Is there a gap in a chain of 3 species with biased exchange?

Each site of an infinite chain has the states |0⟩, |1⟩, |2⟩, and H = Σhᵢ, where hᵢ acts on 2 consecutive sites as P₁ + P₂ + (1/2)P₃, with orthogonal projectors on
P₁: |01⟩ − 2|10⟩
P₂: |02⟩ − 3|20⟩
P₃: the span of |11⟩, |22⟩
Bound Δ, the infimum of the positive spectrum over all finite defects and domain walls between zero-energy states.

All bounds are rounded outwards (lower ones down, upper ones up). The percentage after “at least” comes from the printed bounds, and is rounded down.

The moves conserve the counts N(1) and N(2). Up to period 3, the repeating patterns on which no term acts are 0 and 12.

Upper bounds. H maps a finite defect in such patterns only to other shapes and positions of it, and any positive level among these is at least Δ (z is the Bloch phase per step, tried at ±1). A search of hundreds of defects for low levels gave these examples:
- …000 2 000… only hops, in steps of 1. On it 10H = 10 − 3z − 3z⁻¹. At z = 1 this is 2/5.
- …1212 0 1212… and …2121 0 2121… form a closed class, which travels in steps of 2. On it 10H = [[11,−3−4z⁻¹], [−3−4z,9]]. At z = 1 the lowest level is (2 − √2)/2 ≤ 0.2929.
- …000 1 000… only hops, in steps of 1. On it 5H = 5 − 2z − 2z⁻¹. At z = 1 this is 1/5.

On 3 sites, h₁+h₂ splits the strings on which it acts into connected classes:
001 010 100: [[1,−2,0], [−2,5,−2], [0,−2,4]]/5, eigenvalues 0, 3/5, 7/5
002 020 200: [[1,−3,0], [−3,10,−3], [0,−3,9]]/10, eigenvalues 0, 7/10, 13/10
011 101 110: [[7,−4,0], [−4,10,−4], [0,−4,13]]/10, characteristic polynomial (x − 1)(100x² − 200x + 59), eigenvalues (10 − √41)/10, 1, (10 + √41)/10
012 102 120: [[2,−4,0], [−4,9,−3], [0,−3,9]]/10, characteristic polynomial x(25x² − 50x + 23), eigenvalues 0, (5 − √2)/5, (5 + √2)/5
021 201 210: [[1,−3,0], [−3,11,−4], [0,−4,8]]/10, characteristic polynomial x(50x² − 100x + 41), eigenvalues 0, (10 − 3√2)/10, (10 + 3√2)/10
022 202 220: [[6,−3,0], [−3,10,−3], [0,−3,14]]/10, characteristic polynomial (x − 1)(50x² − 100x + 33), eigenvalues (10 − √34)/10, 1, (10 + √34)/10
111 (and 1 more with this spectrum): 1
112 (and 3 more with this spectrum): 1/2

Lower bounds. Let εₘ be the least nonzero level of m consecutive terms with open ends. Terms more than 1 apart commute, so their products are ≥ 0, and ‖h‖ ≤ 1. Squaring the block and adding its translates, as Knabe did, then gives Δ ≥ (mεₘ − 1)/(m − 1). Gosset and Mozgunov's weights j(m + 1 − j) on the terms give (ε₇ − 1/12) at m = 7. A semidefinite program also finds a γ for which H² − γH splits into positive m-term pieces and positive distant products, so Δ ≥ γ.
m | largest matrix | εₘ ≥ | in the class of | Knabe | Gosset–Mozgunov | unknowns in the program | γ | seconds
2 | 3 | 0.3596 | 011 | none | none | 4 | 0.199999 | 0.03
3 | 6 | 0.3014 | 0011 | none | 0.00194 | – | not run | 0.01
4 | 10 | 0.2711 | 00011 | 0.0281 | 0.0846 | – | not run | 0.03
5 | 20 | 0.2532 | 000011 | 0.0665 | 0.120 | – | not run | 0.06
6 | 35 | 0.2415 | 0000011 | 0.0898 | 0.139 | – | not run | 0.1
7 | 70 | 0.2335 | 00000011 | 0.105 | 0.150 | – | not run | 0.4

A short certificate, checked exactly, is M = {h₁,h₂} + ΣᵢΣ_P aᵢ(P) g(P) Pᵢ ≥ 0, where h = Σg(P) P:
projector | g | a₁, a₂ | g − Σa
P₁ | 1 | 2/5, 2/5 | 1/5
P₂ | 1 | 1/2, 3/10 | 1/5
P₃ | 1/2 | 0, 3/10 | 1/5
The anticommutators have total weight 1 at distance 1, as in H², and farther terms commute and have products ≥ 0. So the translates of M add up to at most H² − (1/5)H, and Δ ≥ 1/5. On each class of connected states on which a term acts, M is
001 010 100: [[2,−6,4], [−6,18,−12], [4,−12,8]]/25, eigenvalues 0 (×2), 28/25
002 020 200: [[3,−12,9], [−12,50,−42], [9,−42,45]]/100, characteristic polynomial x(5000x² − 4900x + 273), eigenvalues 0, 0.0593, 0.921
011 101 110: [[43,−44,16], [−44,72,−68], [16,−68,112]]/100, characteristic polynomial 2500x³ − 5675x² + 2290x − 21, eigenvalues 0.00939, 0.512, 1.75
012 102 120: [[8,−20,12], [−20,51,−33], [12,−33,27]]/100, characteristic polynomial x(1250x² − 1075x + 46), eigenvalues 0, 0.0452, 0.815
021 201 210: [[5,−21,12], [−21,89,−52], [12,−52,32]]/100, characteristic polynomial x(2500x² − 3150x + 41), eigenvalues 0, 0.0132, 1.25
022 202 220: [[30,−33,9], [−33,66,−51], [9,−51,117]]/100, eigenvalues 0.0628, 0.530, 1.54
111 (and 1 more with this spectrum): 13/20
112 (and 1 more with this spectrum): 0
122 (and 1 more with this spectrum): 3/20

The certificate meets the last defect's level, so Δ = 1/5 exactly. The level ε₇ exceeds Δ by at least 16%.